The low levels of LiH₆⁸⁺ as a centred trigonal prism

Nucleus 1 (charge 3) is at (0,0,0); nuclei 2–4 (charge 1) are at height z = 2, 1.2 from the z axis, at azimuths 0°, 120° and 240°; nuclei 5–7 (charge 1) are at height z = −2, 1.2 from the z axis, at azimuths 0°, 120° and 240°. They are held fixed. An electron in ℝ³, at distances r₁, …, r₇ from them, has H = −½Δ − 3/r₁ − 1/r₂ − … − 1/r₇ in atomic units. Which levels lie below −2.5992, and in what order?

Bounds are rounded outwards (lower ones down, upper ones up). Gaps come from the printed bounds, as does the estimate's percentage error, which is rounded down.

The point group D₃h makes the sites within {2–7} equivalent. Its 6 symmetry sectors are named here by a function that belongs to each, about the centroid, (s) being the invariant one and φ the azimuth; (x,y) and (xz) are 2-fold. The second level of (s) is called 2(s). One s orbital on each of the 7 sites spans 2×(s), (x,y), (z) and (xz), and the 21 p orbitals span 2×(s), 4×(x,y), 3×(z), 3×(xz), (sin 3φ) and (z sin 3φ).

Charge 3 alone has shells at −9/2, −9/8 and −1/2, and the others add −2.57 at its site. First-order perturbation theory within each shell is uncertified, and its states needn't resemble the true ones. Matched to each sector's levels by rank, it puts 1(s) near −7.072, 1(z) near −3.894, 2(s) near −3.553, 1(x,y) near −3.484, 3(s) near −2.518, 1(xz) near −2.428, 2(z) near −2.169 and 2(x,y) near −2.166.

By Birman–Schwinger, the levels below −(2.28)²/2 are as many as the eigenvalues above 2.28 of Σ ZᵢPᵢₙ/n, where Zᵢ is site i's charge and Pᵢₙ projects on its shell n of Sturmians (hydrogen orbitals with exponent 2.28) in the inner product of −½Δ + 2.5992. Past shell N, replacing 1/n by 0 can only lower that count, and by 1/(N+1) only raise it. The larger count is finite once 9/(N+1) < 2.28, from N = 3 on. Interval arithmetic gives these numbers of levels in each sector, and of states in all:
N | (s) | (x,y) | (z) | (xz) | others | states | time
2 | ≥1 | ≥0 | ≥0 | ≥0 | ≥0 | ≥1 | 7 ms
3 | 2–13 | 0–15 | 1–11 | 0–13 | 0–6 | 3–86 | 20 ms
4 | 2–5 | 1–4 | 1–3 | 0–2 | 0 | 5–20 | 30 ms
6 | 2–3 | 1–2 | 1–2 | 1 | 0 | 7–11 | 60 ms
8 | 3 | 1–2 | 2 | 1 | 0 | 9–11 | 0.1 s
12 | 3 | 2 | 2 | 1 | 0 | 11 | 1.1 s
So exactly 11 states, not counting spin, lie below −2.5992.

Moving the exponent from 2.28 until a count changes encloses each level E.
level | N=4 (0.1 s) | N=8 (0.4 s) | N=13 (3.4 s) | functions | last gap/(−E)
1(s) | [−8.84, −5.18] | [−7.37, −6.69] | [−7.16, −6.96] | 557 | 3%
2(s) | [−4.41, −2.89] | [−3.93, −3.75] | [−3.873, −3.825] | 557 | 1%
3(s) | [−3.72, −2.00] | [−3.05, −2.81] | [−2.961, −2.904] | 557 | 2%
1(x,y) | [−3.94, −2.72] | [−3.597, −3.543] | [−3.5848, −3.5772] | 969 | 0.2%
2(x,y) | [−3.50, −1.68] | [−2.77, −2.58] | [−2.727, −2.703] | 969 | 0.9%
1(z) | [−4.36, −3.10] | [−4.022, −3.982] | [−4.0118, −4.0040] | 538 | 0.2%
2(z) | [−3.61, −1.76] | [−2.91, −2.75] | [−2.878, −2.860] | 538 | 0.6%
1(xz) | [−3.65, −2.10] | [−3.11, −2.98] | [−3.080, −3.065] | 939 | 0.5%
Of 23 pairs of levels in different sectors, these columns order 5, 20 and 23. N = 13 proves 1(s) < 1(z) < 2(s) < 1(x,y) < 1(xz) < 3(s) < 2(z) < 2(x,y).

The first excitation, to 1(z), costs between 2.94 and 3.16. The first-order estimate wrongly puts 3(s) below 1(xz). The estimate −2.169 for 2(z) is at least 24% too high.

With all lengths times 0.5, N = 13 gives 1(s) in [−9.677, −9.629], 1(z) in [−6.4246, −6.4192], 2(s) in [−5.551, −5.515], 1(x,y) in [−5.3684, −5.3652], 1(xz) in [−4.1597, −4.1527], 3(s) in [−3.9030, −3.8937], 2(z) in [−3.3953, −3.3925] and 2(x,y) in [−3.4068, −3.4050]. So on the way 2(z) crosses 2(x,y).